A rational local energy for a Hulthén potential with exponential terms

(a) A particle in three dimensions has H = −∇² + V with V = −6/(e^r − 1) + 2e^(−r) (ħ²/2m = 1). E₀ is its lowest energy. Bound E₀ by Barta's inequality, with a polynomial factor in the positive function, and by a trial state.
(b) As in (a), with V = −6/(e^r − 1) + 4e^(−r).
(c) As in (a), with V = −6/(e^r − 1) + 6e^(−r).

Bounds are rounded outwards (lower ones down, upper ones up). Gaps and percentages come from the rounded numbers as printed.

(a) The ground state has no node, so work among s states. On u = rψ, with u(0) = 0, H acts as −u″ + Vu. Put z = 1 − e^(−r) ∈ (0, 1), so that z′ = 1 − z and V = −6/z + 8 − 2z.

If u > 0 and U = Hu/u, the energy of any gu is ∫u²(g′² + Ug²), so E₀ ≥ inf U.

Take u = φ = z e^(−5r/2). Then
  u′/φ = 1/z − 7/2
  u″/φ = 49/4 − 6/z
  U = −17/4 − 2z
  U + 25/4 = 2 − 2z = 2(1 − z) ≥ 0
so E₀ ≥ −25/4 = −6.25.

Take u = (1 − z/3)φ with φ = z e^(−13r/6). Then
  u′/φ = 1/z − 23/6 + 25z/18
  u″/φ = −6/z + 179/12 − 625z/108
  U = (−59/12 + 121z/108 + 2z²/3)/(1 − z/3)
  (3 − z)(U + 151/30) = 7/20 − 301z/180 + 2z² = 2(z − 301/720)² + 119/259200 ≥ 0
so E₀ ≥ −151/30 > −5.0334.

Take u = (1 − 4z/15 + 2z²/75)φ with φ = z e^(−67r/30). Then
  u′/φ = 1/z − 113/30 + 272z/225 − 157z²/1125
  u″/φ = −6/z + 4379/300 − 3737z/675 + 24649z²/33750
  U = (−1499/300 + 839z/675 + 551z²/33750 − 4z³/75)/(1 − 4z/15 + 2z²/75)
  (75 − 20z + 2z²)(U + 2507/500) = 13/10 − 1588z/225 + 12659z²/1125 − 4z³ = (z − 2/5)²(9059/1125 − 4z) + 653/56250 + 136z/5625 ≥ 0
so E₀ ≥ −2507/500 = −5.014.

Upper bound. The mean energy of any trial state is at least E₀. The state u = z e^(−ar) has ⟨zⁿ⁺¹⟩/⟨zⁿ⟩ = (n + 3)/(2a + n + 3), and kinetic energy a(a + 1). So ⟨H⟩ = a(a + 1) − 6(a + 1) + 8 − 6/(2a + 3), which has a minimum near a = 2.40, and a = 12/5 gives E₀ ≤ 204/25 − 102/5 + 8 − 10/13 = −1628/325 < −5.0092.

So −5.0140 ≤ E₀ ≤ −5.0092, a gap of 0.096% of the binding energy. Numerically (uncertified) E₀ ≈ −5.01105. On the same scale the lower bounds −6.2500, −5.0334 and −5.0140 miss it by 25%, 0.45% and 0.059%, and the upper by 0.037%.

(b) Put z = 1 − e^(−r) ∈ (0, 1), so that z′ = 1 − z and V = −6/z + 10 − 4z.

Take u = φ = z e^(−5r/2). Then
  u′/φ = 1/z − 7/2
  u″/φ = 49/4 − 6/z
  U = −9/4 − 4z
  U + 25/4 = 4 − 4z = 4(1 − z) ≥ 0
so E₀ ≥ −25/4 = −6.25.

Take u = (1 − z/2)φ with φ = z e^(−2r). Then
  u′/φ = 1/z − 4 + 2z
  u″/φ = −6/z + 16 − 8z
  U = (−3 − z + 2z²)/(1 − z/2)
  (2 − z)(U + 17/4) = 5/2 − 25z/4 + 4z² = 4(z − 25/32)² + 15/256 ≥ 0
so E₀ ≥ −17/4 = −4.25.

Take u = (1 − 11z/20 + 49z²/400)φ with φ = z e^(−39r/20). Then
  u′/φ = 1/z − 81/20 + 127z/50 − 4851z²/8000
  u″/φ = −6/z + 6811/400 − 94817z/8000 + 480249z²/160000
  U = (−1491/400 + 12937z/8000 + 67751z²/160000 − 49z³/100)/(1 − 11z/20 + 49z²/400)
  (400 − 220z + 49z²)(U + 1523/400) = 32 − 954z/5 + 71189z²/200 − 196z³ = (z − 2/5)²(39829/200 − 196z) + (171/1250 − 31z/250) ≥ 0
so E₀ ≥ −1523/400 = −3.8075.

Upper bound. The state u = z e^(−ar) has ⟨zⁿ⁺¹⟩/⟨zⁿ⟩ = (n + 3)/(2a + n + 3), and kinetic energy a(a + 1). So ⟨H⟩ = a(a + 1) − 6(a + 1) + 10 − 12/(2a + 3), which has a minimum near a = 2.29, and a = 7/3 gives E₀ ≤ 70/9 − 20 + 10 − 36/23 = −784/207 < −3.7874.

A more flexible state does better. Take u = (1 − 2z/3)φ with φ = z e^(−7r/4), so that u′/φ = 1/z − 49/12 + 5z/2. Averaging over the normalized φ², ⟨zⁿ⁺¹⟩/⟨zⁿ⟩ = 2(n + 3)/(2n + 13), so ⟨1/z²⟩ = 99/8, ⟨1/z⟩ = 11/4, ⟨z⟩ = 6/13, ⟨z²⟩ = 16/65 and ⟨z³⟩ = 32/221. Then
  norm = ⟨1 − 4z/3 + 4z²/9⟩ = 1 − 8/13 + 64/585 = 289/585
  kinetic = ⟨1/z² − 49/(6z) + 3121/144 − 245z/12 + 25z²/4⟩ = 99/8 − 539/24 + 3121/144 − 245/26 + 20/13 = 6937/1872
  potential = ⟨−6/z + 18 − 20z + 88z²/9 − 16z³/9⟩ = −33/2 + 18 − 120/13 + 1408/585 − 512/1989 = −111013/19890
and E₀ ≤ (6937/1872 − 111013/19890)/(289/585) < −3.7968.

So −3.8075 ≤ E₀ ≤ −3.7968, a gap of 0.28% of the binding energy. Numerically (uncertified) E₀ ≈ −3.79727. On the same scale the lower bounds −6.2500, −4.2500 and −3.8075 miss it by 65%, 12% and 0.27%, and the upper bounds −3.7874 and −3.7968 by 0.26% and 0.012%.

(c) Put z = 1 − e^(−r) ∈ (0, 1), so that z′ = 1 − z and V = −6/z + 12 − 6z.

Take u = φ = z e^(−5r/2). Then
  u′/φ = 1/z − 7/2
  u″/φ = 49/4 − 6/z
  U = −1/4 − 6z
  U + 25/4 = 6 − 6z = 6(1 − z) ≥ 0
so E₀ ≥ −25/4 = −6.25.

Take u = (1 − 3z/4)φ with φ = z e^(−7r/4). Then
  u′/φ = 1/z − 17/4 + 45z/16
  u″/φ = −6/z + 277/16 − 675z/64
  U = (−13/16 − 285z/64 + 9z²/2)/(1 − 3z/4)
  (4 − 3z)(U + 15/4) = 47/4 − 465z/16 + 18z² = 18(z − 155/192)² + 39/2048 ≥ 0
so E₀ ≥ −15/4 = −3.75.

Take u = (1 − 7z/8 + 5z²/16)φ with φ = z e^(−13r/8). Then
  u′/φ = 1/z − 35/8 + 263z/64 − 185z²/128
  u″/φ = −6/z + 1261/64 − 9847z/512 + 6845z²/1024
  U = (−157/64 + 439z/512 + 2371z²/1024 − 15z³/8)/(1 − 7z/8 + 5z²/16)
  (16 − 14z + 5z²)(U + 8/3) = 41/12 − 2267z/96 + 9673z²/192 − 30z³ = (z − 1/3)²(5833/192 − 30z) + (71/1728 − z/36) ≥ 0
so E₀ ≥ −8/3 > −2.667.

Upper bound. The state u = z e^(−ar) has ⟨zⁿ⁺¹⟩/⟨zⁿ⟩ = (n + 3)/(2a + n + 3), and kinetic energy a(a + 1). So ⟨H⟩ = a(a + 1) − 6(a + 1) + 12 − 18/(2a + 3), which has a minimum near a = 2.16, and a = 9/4 gives E₀ ≤ 117/16 − 39/2 + 12 − 12/5 = −207/80 < −2.587.

A more flexible state does better. Take u = (1 − 2z/3)φ with φ = z e^(−5r/3), so that u′/φ = 1/z − 4 + 22z/9. Averaging over the normalized φ², ⟨zⁿ⁺¹⟩/⟨zⁿ⟩ = 3(n + 3)/(3n + 19), so ⟨1/z²⟩ = 104/9, ⟨1/z⟩ = 8/3, ⟨z⟩ = 9/19, ⟨z²⟩ = 54/209 and ⟨z³⟩ = 162/1045. Then
  norm = ⟨1 − 4z/3 + 4z²/9⟩ = 1 − 12/19 + 24/209 = 101/209
  kinetic = ⟨1/z² − 8/z + 188/9 − 176z/9 + 484z²/81⟩ = 104/9 − 64/3 + 188/9 − 176/19 + 88/57 = 580/171
  potential = ⟨−6/z + 20 − 74z/3 + 40z²/3 − 8z³/3⟩ = −16 + 20 − 222/19 + 720/209 − 432/1045 = −442/95
and E₀ ≤ (580/171 − 442/95)/(101/209) = −11858/4545 < −2.609.

So −2.667 ≤ E₀ ≤ −2.609, a gap of 2.2% of the binding energy. Numerically (uncertified) E₀ ≈ −2.6152. On the same scale the lower bounds −6.250, −3.750 and −2.667 miss it by 139%, 43% and 2.0%, and the upper bounds −2.587 and −2.609 by 1.1% and 0.24%.